Quantum free energy of a Mexican hat at T = 1/3

With ħ and Boltzmann's constant 1, H = (p_x² + p_y²)/2 + V on the whole plane, and V = −x² − y² + (1/4)(x² + y²)². Bound F = −T ln Z, where Z = tr e^(−H/T).

Bounds are rounded outwards (lower ones down, upper ones up), and the gaps between them come from the printed numbers, unless stated otherwise.

Expanded, V = (1/4)x⁴ + (1/2)x²y² + (1/4)y⁴ − x² − y².

Take a Gaussian state centred at 0 with covariances [2/3, 0; 0, 2/3] in position and [1/2, 0; 0, 1/2] in momentum. By Wick, ⟨x⁴⟩ = 4/3, ⟨x²y²⟩ = 4/9, ⟨y⁴⟩ = 4/3, ⟨x²⟩ = 2/3 and ⟨y²⟩ = 2/3, so ⟨H⟩ = 1/2 + 1/3 + 2/9 + 1/3 − 2/3 − 2/3 = 1/18. The covariances' product has eigenvalues (n + ½)² = 1/3, 1/3, and those Bose occupations give the entropy S = Σ[(n + 1)ln(n + 1) − n ln n] ≈ 0.5565. Any state has ⟨H⟩ − TS ≥ F (Gibbs–Bogoliubov), so F ≤ −0.1299.

Oscillator states |n,m⟩ of frequencies 6/7 and 6/7 have ⟨H⟩ ≈ 0.5104n² + 0.6806nm + 0.5104m² + 0.1126n + 0.1126m − 0.05754, whose lowest values are −0.058, 0.565, 0.565, 1.869, 2.209, 2.209. By Peierls's inequality their Boltzmann factors sum to at most Z, so all those with n, m ≤ 17 together give F ≤ −0.1485.

From below, V = (1/6)x² + (1/6)y² − 49/36 + P with P = (1/4)(x² + y² − 7/3)² ≥ 0. Dropping P lowers every level, and leaves a harmonic well with floor −49/36 and ω² = 1/3, 1/3. The floor plus Σ T ln(2 sinh(ω/2T)), about −1.36111 + 0.22377 + 0.22377, gives F ≥ −0.9136.

Golden–Thompson, tr e^(A+B) ≤ tr e^A e^B, puts F above its classical value: Z ≤ (T/2π) ∫e^(−V/T). The first factor is 0.05305, and interval arithmetic puts the integral at most 128.24, so F ≥ −0.6392.

Jensen's inequality for paths about their centroid (Feynman–Hibbs) smears V with variance 1/(12T) = 1/4 into (1/4)x⁴ + (1/2)x²y² + (1/4)y⁴ − (1/2)x² − (1/2)y² − 3/8. The same formula then bounds Z from below, with an integral of at least 37.29, so F ≤ −0.2274.

Another split, picked for its gap in a larger basis, is V = (3/2)x² + (3/2)y² − 25/4 + P with P = (1/4)(x² + y² − 5)². Now keep P, and let Π project on the harmonic well's states of few quanta. The levels of ΠHΠ bound F from above. Replacing P by the smaller PΠ(ΠPΠ)⁻¹ΠP (Bazley–Fox) bounds it from below, and changes only finitely many harmonic levels, so the rest sum exactly. Gaps are relative to the estimated mean energy above V's minimum, Δ ≈ 0.979.
quanta | states | F ≥ | F ≤ | gap/Δ | time
1 | 3 | −1.622 | 0.366 | 203% | <0.01 s
2 | 6 | −0.622 | −0.137 | 50% | <0.01 s
4 | 15 | −0.308 | −0.292 | 1.6% | <0.01 s
6 | 28 | −0.3050 | −0.3007 | 0.44% | <0.01 s
8 | 45 | −0.30406 | −0.30376 | 0.031% | 0.01 s
12 | 91 | −0.3040143 | −0.3040077 | 0.00067% | 0.03 s
16 | 153 | −0.3040130 | −0.3040126 | 4.1×10⁻⁵% | 0.07 s
With 15 states the first levels lie in [−0.200, −0.196], [0.37, 0.43], [0.37, 0.43], [1.27, 1.30], [1.27, 1.30], [1.83, 1.88]. With the first split, 45 states would leave an unrounded gap of 4.2% of Δ. That split's harmonic bound beats the first row's lower bound.

These are the bounds on F over a range of temperatures, with each simple method's parameters chosen anew.
T | harmonic: F ≥ | classical: F ≥ | 153 states | Gaussian: F ≤ | Peierls: F ≤ | Hibbs: F ≤
2/3 | −1.416 | −0.948 | [−0.713, −0.712] | −0.459 | −0.531 | −0.689
1/3 | −0.914 | −0.640 | [−0.305, −0.304] | −0.129 | −0.148 | −0.227
1/6 | −0.783 | −0.648 | [−0.209, −0.208] | −0.072 | −0.073 | −0.031
1/12 | −0.764 | −0.738 | [−0.199, −0.198] | −0.069 | −0.070 | 0.476